The 2pπ level of FH⁹⁺ at R = 0.8 bohr

An electron in ℝ³ has H = −½Δ − 9/r_A − 1/r_B in atomic units, with A and B fixed 0.8 apart. In ξ = (r_A+r_B)/0.8 and η = (r_B−r_A)/0.8, 2pπ has axial angular momentum m = 1, no node in ξ and no node in η. We enclose the 2pπ eigenvalue E.

Bounds are rounded outwards (lower ones down, upper ones up). Gaps and percentages come from the printed numbers, unless stated otherwise.

At R = 0 the level is the 2p state of charge 10, at −25/2. At large R, 2pπ becomes A's n = 2 parabolic state with n₁ = 0, n₂ = 0, at −81/8. The multipole series −81/8 − 1/R + 2/(27R³) estimates −11.230, without proof.

With E = −(25/8)p², 2r_Ar_B(H−E) splits into
X = −∂(ξ²−1)∂ + 1/(ξ²−1) + p²(ξ²−1) − 8ξ on ξ > 1 and Y = −∂(1−η²)∂ + 1/(1−η²) + p²(1−η²) − 6.4η on |η| < 1.
Let α be X's lowest eigenvalue, and β Y's lowest. Both grow with p, and they cancel at the p of 2pπ. So any p and λ with α ≥ λ ≥ −β prove E ≥ −(25/8)p², and the reverse inequalities prove the reverse.

For a lower bound take p = 1.92 and λ = −2.55, and put ν = 8/2p = 25/12 and x = 3.84(ξ−1). Expand in Laguerre functions, f = √x e^(−x/2) Σ cₖLₖ⁽¹⁾(x), whose squared norms go as the binomials C(k+1,1). X is the diagonal 7.68(k+1) − ν(ν−1) − 8, plus D†D with D = x d/dx + x/2 − 13/12, minus 1.92/(x+7.68). D†D is a sum of squares that link neighbouring k. The last term is −1/4 plus more squares, since f²x/(x+7.68) is the minimum of (f−d)² + xd²/7.68 over a second series d with coefficients dₖ. Dropping the squares that reach k ≥ 2 can only lower X + 2.55. It leaves a diagonal tail ≥ 15.0 and this form, exact in the proof and rounded here:
−0.2769c₀² + 14.81c₁² + (0.5833c₀ + 2c₁)² + 0.25(c₀ − d₀)² + 0.5(c₁ − d₁)² + 0.06510(d₀ − d₁)².
Gaussian elimination, here and below on the exact form, gives the pivots 0.315 (d₀), 0.115 (c₀), 0.528 (d₁), 7.47 (c₁). Each negative one counts an eigenvalue under λ, and with no negative pivot, α ≥ −2.55.

On series Σ (2l+1)uₗPₗ⁽¹⁾(η) of associated Legendre functions, Y − 2.55 has the form Σ C(l+1,2)[(2l+1)(l²+l−8.95)uₗ² + 6.4(l+2)(uₗ−uₗ₊₁)² + 3.6864(l+2)(l+3)(uₗ−uₗ₊₂)²/(2l+3)]. Dropping the squares that reach l ≥ 5 leaves a tail ≥ 21.05 and this symmetric 4×4 band matrix:
l | diagonal | to l+1 | to l+2 | pivot
1 | 7.197 | −19.2 | −8.847 | 7.20
2 | 83.35 | −76.8 | −31.60 | 32.1
3 | 405.7 | −192 | – | 81.1
4 | 1218 | – | – | 145
With no negative pivot, β ≥ 2.55 and E ≥ −(25/8)(1.92)² ≥ −11.52.

For an upper bound keep every square, but set the coefficients with k ≥ 2 or l ≥ 5 to zero, which can only raise α and β. At p = 1.89, λ = −2.65 and ν = 400/189, X + 2.65 gives
−0.4028c₀² + 14.31c₁² + (0.6164c₀ + 2c₁)² + 2(−0.3836c₁)² + 0.25(c₀ − d₀)² + 0.5(c₁ − d₁)² + 0.06614(d₀ − d₁)² + 0.1984d₁²,
which is about −0.31 at (d₀, c₀, d₁, c₁) = (6, 9, 0, −1), so α < −2.65. Y − 2.65 gives Σ C(l+1,2)[(2l+1)(l²+l−9.05)uₗ² + 6.4(l+2)(uₗ−uₗ₊₁)² + 3.5721(l+2)(l+3)(uₗ−uₗ₊₂)²/(2l+3)], which is about −124 at (u₁, u₂, u₃, u₄) = (100, 31, 7, 1). So β < 2.65 and E < −11.16.

Keeping N Laguerre and L Legendre terms, and tuning p, gives these bounds on E. The spreads are the distances between the two bounds on α, and on β, at the true p.
N | L | α spread | β spread | lower | upper | gap/(−E) | time
0 | 0 | – | – | −32.8 | none | – | 6 ms
2 | 2 | 0.001 | 5 | −21.5 | −10.5 | 98% | 8 ms
2 | 4 | 0.001 | 0.1 | −11.44 | −11.24 | 1.8% | 7 ms
2 | 6 | 0.001 | 0.0003 | −11.2501 | −11.2477 | 0.021% | 6 ms
3 | 8 | 3×10⁻⁵ | 2×10⁻⁷ | −11.248261 | −11.248217 | 0.00039% | 6 ms
4 | 8 | 2×10⁻⁶ | 2×10⁻⁷ | −11.2482305 | −11.2482281 | 2.1×10⁻⁵% | 7 ms
5 | 10 | 1×10⁻⁷ | 4×10⁻¹¹ | −11.24822884 | −11.24822869 | 1.3×10⁻⁶% | 7 ms
The first row, with no squares, solves 4p + 4/p − 16/p² = 12.65. With long cuts but one whole group of squares omitted, the bound is −17.5 without 6.4(1−η) (56% too low), −16.4 without p²(1−η²) (46% too low), −11.61 without D†D (3.2% too low) and −11.320 without the differences of the dₖ (0.64% too low). The estimate −11.230 was 0.16% too high.

Uncertified, the eigenfunctions of X and Y for 2pπ have ⟨ξ⟩ = 1.596, ⟨ξ²⟩ = 2.720, ⟨η⟩ = 0.532 and ⟨η²⟩ = 0.380. So ⟨1/r_A⟩ = (5/2)(1.596 + 0.532)/(2.720 − 0.380) = 2.27, ⟨1/r_B⟩ = (5/2)(1.596 − 0.532)/(2.720 − 0.380) = 1.14. Their unrounded values give ⟨−½Δ⟩ = 10.4 and, by the virial theorem, dE/dR = 1.1.

Changing the number of η nodes from 0, cuts that reach a gap of 0.01% before rounding give:
level | ξ, η nodes | p | N | L | E
2pπ | 0, 0 | 1.9 | 3 | 6 | [−11.249, −11.248]
3dπ | 0, 1 | 1.3 | 3 | 6 | [−5.5373, −5.5367]
4fπ | 0, 2 | 1.0 | 4 | 7 | [−3.1641, −3.1640]
5gπ | 0, 3 | 0.80 | 5 | 7 | [−2.0116, −2.0114]
6hπ | 0, 4 | 0.67 | 5 | 8 | [−1.3927, −1.3925]